Anticommutation bounds for Ising bonds with mixed axes in a field on a polyhedron of 6 triangles and 6 quadrilaterals

With Pauli matrices X, Y, Z on 11 sites, H is the sum of
−2XᵢXⱼ on i–j = 2–3, 2–4, 2–7, 3–4, 3–6, 4–5, 5–11, 6–9, 7–8, 8–9, 8–11, 9–11
−ZᵢZⱼ on i–j = 1–2, 1–3, 1–4, 8–10, 9–10, 10–11
−YᵢYⱼ on i–j = 5–6, 5–7, 6–7
−2Zᵢ on every site
Bound its lowest eigenvalue E₀.

Bounds, including those on the stars' eigenvalues, are rounded outwards (lower ones down, upper ones up). Percentages come from the printed bounds.

The 32 terms alone give E₀ ≥ −23×2 − 9×1 = −55. If strings P anticommute in pairs, (Σ cP)² = Σ c². Split H into such groups, and add up their minima:
  −2X₂X₃ − Z₁Z₃ ≥ −√5
  −2X₂X₄ − 2Z₂ ≥ −√8
  −2X₂X₇ − Z₁Z₂ ≥ −√5
  −2X₃X₄ − 2Z₄ ≥ −√8
  −2X₃X₆ − 2Z₃ ≥ −√8
  −2X₄X₅ − Y₅Y₆ − 2Z₅ ≥ −3
  −2X₅X₁₁ − 2Z₁₁ ≥ −√8
  −2X₆X₉ − Y₆Y₇ − 2Z₆ ≥ −3
  −2X₇X₈ − Y₅Y₇ − 2Z₇ ≥ −3
  −2X₈X₉ − 2Z₈ ≥ −√8
  −2X₈X₁₁ − Z₈Z₁₀ ≥ −√5
  −2X₉X₁₁ − 2Z₉ ≥ −√8
  the 5 terms left, one by one, ≥ −7
So E₀ ≥ −3×√5 − 6×√8 − 3×3 − 3×1 − 2×2 ≥ −39.679.

Halving some terms between two groups does better:
  −2X₂X₃ − 2Z₂ ≥ −√8
  −X₂X₄ − Z₁Z₂ ≥ −√2
  −X₂X₄ − Z₁Z₄ ≥ −√2
  −2X₂X₇ − Y₅Y₇ − 2Z₇ ≥ −3
  −2X₃X₄ − 2Z₃ ≥ −√8
  −X₃X₆ − Z₁Z₃ ≥ −√2
  −X₃X₆ − 0.5Y₆Y₇ − Z₆ ≥ −1.5
  −2X₄X₅ − 2Z₄ ≥ −√8
  −2X₅X₁₁ − Y₅Y₆ − 2Z₅ ≥ −3
  −X₆X₉ − Z₉Z₁₀ ≥ −√2
  −X₆X₉ − 0.5Y₆Y₇ − Z₆ ≥ −1.5
  −2X₇X₈ − 2Z₈ ≥ −√8
  −2X₈X₉ − 2Z₉ ≥ −√8
  −X₈X₁₁ − Z₈Z₁₀ ≥ −√2
  −X₈X₁₁ − Z₁₀Z₁₁ ≥ −√2
  −2X₉X₁₁ − 2Z₁₁ ≥ −√8
  −2Z₁ ≥ −2
  −2Z₁₀ ≥ −2
So E₀ ≥ −6×√8 − 6×√2 − 2×3 − 2×1.5 − 2×2 ≥ −38.456.

Or split H into stars, each with the field on a site and half of each of its bonds. Their lowest eigenvalues are at least −3.5 for {1,10}, −3.906 for {2,3,4,8,9,11} and −3.001 for {5,6,7}, so E₀ ≥ −39.439.

From above, take a stabilizer state with Z₁ = Z₁₀ = X₂X₃ = X₂X₄ = X₂X₇ = X₃X₆ = X₄X₅ = X₅X₁₁ = X₆X₉ = X₇X₈ = +1. Then X₃X₄ = X₂X₃·X₂X₄ = +1, X₈X₉ = X₂X₃·X₂X₇·X₃X₆·X₆X₉·X₇X₈ = +1, X₈X₁₁ = X₂X₄·X₂X₇·X₄X₅·X₅X₁₁·X₇X₈ = +1 and X₉X₁₁ = X₂X₃·X₂X₄·X₃X₆·X₄X₅·X₅X₁₁·X₆X₉ = +1. The other 18 terms average 0, as each anticommutes with one of these (Z₁Z₂ with X₂X₃, Z₁Z₃ with X₂X₃, Z₁Z₄ with X₂X₄, Z₈Z₁₀ with X₇X₈, Z₉Z₁₀ with X₆X₉, Z₁₀Z₁₁ with X₅X₁₁, Y₅Y₆ with X₃X₆, Y₅Y₇ with X₂X₇, …). So E₀ ≤ −14×2 = −28.

A Lanczos vector on 2048 states certifies E₀ ≤ −34.54071. Relative to that upper bound, the groups are 11% off, the stars 14% and the stabilizer state 19%. A moment bound minimizes ⟨H⟩ requiring only ⟨O†O⟩ ≥ 0, for O in the span of 1 and:
  the 33 single Paulis (25 moments after symmetry): E₀ ≥ −37.549, 8.7% off
  the 32 terms, knowing only which anticommute (Lovász): E₀ ≥ −38.446, 11% off
  the terms, with their true products (61 moments): E₀ ≥ −37.458, 8.4% off
  + all strings on a site or bond (302 moments, 0.5 s): E₀ ≥ −34.623, 0.24% off
  + products of touching terms (398 moments, 0.7 s): E₀ ≥ −34.585, 0.13% off
  + products of any two terms (1606 moments, 54 s): E₀ ≥ −34.5409, <0.001% off

Uncertified means of each type of term:
term | Lovász | last relaxation | a ground state
XX | 0.697 | 0.680 | 0.680
ZZ | 0.717 | 0.570 | 0.570
YY | 0.321 | 0.119 | 0.119
Z | 0.748 | 0.657 | 0.657